Seven quantum particles joined as a network of 9 bonds: bounds from springs

Seven distinguishable particles of mass 1, except that numbers 1 and 3 have mass 4, move in the one-dimensional continuum at zero total momentum. They are bonded along 12, 15, 23, 24, 25, 34, 45, 47, 56, and H = Σpᵢ²/2mᵢ + Σ_bonds v(r), with ħ = 1. Bound the ground-state energy E for v = ln r and v = r⁶.

Bounds are rounded outwards (lower ones down, upper ones up), and the constants in their formulas in the safe direction. Percentages come from the printed numbers.

If the kinetic energy is at least Σap², with each p conjugate to its bond, then E is at least the sum of the lowest levels e(a) of ap² + v. The naive split divides each particle's 1/2m equally among its bonds. Any springs kr²/2 on the bonds give a split that wastes nothing: if their ground state has ⟨r²⟩ = (1/2)D on a bond, then a = kD²/2 and p = Σₗ⟨rₗ·r⟩pₗ/⟨r²⟩ (optimized Hall–Post). In the tables D, a and e are rounded down in turn, and sums count each bond of a row. For k = 1 the normal modes' z = ω² solve (4z³ − 26z² + 27z − 7)(4z³ − 34z² + 77z − 39) = 0, and are 0.413, 0.711, 0.801, 2.69, 5.10, 5.29, so Σω = ΣD ≈ 8.58.
bonds | naive a | D | a
12, 23 | 1/16 + 1/8 = 3/16 | 0.7807 | 0.3047
15, 34 | 1/16 + 1/8 = 3/16 | 0.7911 | 0.3129
24, 25 | 1/8 + 1/8 = 1/4 | 0.9328 | 0.4350
45 | 1/8 + 1/8 = 1/4 | 0.9772 | 0.4774
47, 56 | 1/8 + 1/2 = 5/8 | 1.2957 | 0.8394

For v = ln r, scaling gives e(a) ≥ −0.529838 + (ln a)/2. The best springs obey k ∝ 1/D, solved by iteration (0.06 s) and rounded.
bond | naive e | e at k = 1 | tuned k | D | a | e
12 (×2) | −1.3669 | −1.1241 | 1 | 0.8057 | 0.3245 | −1.0926
15 (×2) | −1.3669 | −1.1108 | 0.95 | 0.8474 | 0.3410 | −1.0678
24 (×2) | −1.2230 | −0.9461 | 0.78 | 1.0355 | 0.4181 | −0.9659
45 | −1.2230 | −0.8996 | 0.71 | 1.1310 | 0.4541 | −0.9246
47 (×2) | −0.7649 | −0.6174 | 0.41 | 1.9630 | 0.7899 | −0.6478
Summing over bonds gives E ≥ −10.6664 (naive), −8.4964 (k = 1) and −8.4728 (tuned k). Parabolas α + 6.16 kr²/2 that touch v lie above it, so envelope theory gives Σα + (1/2)Σω ≤ −11.3187 + 3.6250 × √6.16, and E ≤ −2.3216. A Gaussian with variances sD has ⟨H⟩ ≤ 0.90623/s + 4.5 ln s − 5.3271, so E ≤ −8.0385 at s = 0.201. Write it as exp(−ρ²/4s). Any function of this hyperradius ρ sees at most −0.60416∇² + 9 ln ρ − 12.598 in 6 dimensions, the operator that reproduces those terms, so E ≤ −8.1537.
Thus −8.4728 ≤ E ≤ −8.1537. Relative to ⟨T⟩ = 4.5, the three splits fall short by 56%, 7.6% and 7.1%, and the envelope misses by 130%. Tuning the springs closes 7% of the gap left at k = 1.

For v = r⁶, scaling gives e(a) ≥ 1.1448 a^(3/4). The best springs obey k ∝ D², solved by iteration (0.06 s) and rounded.
bond | naive e | e at k = 1 | tuned k | D | a | e
12 (×2) | 0.3261 | 0.4694 | 0.58 | 0.9999 | 0.2899 | 0.4522
15 (×2) | 0.3261 | 0.4789 | 0.58 | 0.9962 | 0.2878 | 0.4498
24 (×2) | 0.4047 | 0.6131 | 0.72 | 1.1223 | 0.4534 | 0.6325
45 | 0.4047 | 0.6574 | 0.75 | 1.1455 | 0.4920 | 0.6725
47 (×2) | 0.8047 | 1.0039 | 1 | 1.3160 | 0.8659 | 1.0276
Summing over bonds gives E ≥ 4.1279 (naive), 5.7880 (k = 1) and 5.7967 (tuned k). Parabolas α + 1.61 kr²/2 that touch v lie below it, so envelope theory gives Σα + (1/2)Σω ≥ −1.5675 + 3.7114 × √1.61, and E ≥ 3.1417. A Gaussian with variances sD has ⟨H⟩ ≤ 0.92787/s + 193.00 s³, so E ≤ 6.1834 at s = 0.2. Functions of its hyperradius see at most −0.61858∇² + 0.40209 ρ⁶ in 6 dimensions, so E ≤ 6.0109.
Thus 5.7967 ≤ E ≤ 6.0109. Relative to the best upper bound, the three splits fall short by 31%, 3.7% and 3.6%, and the envelope misses by 48%. Tuning the springs closes 4% of the gap left at k = 1.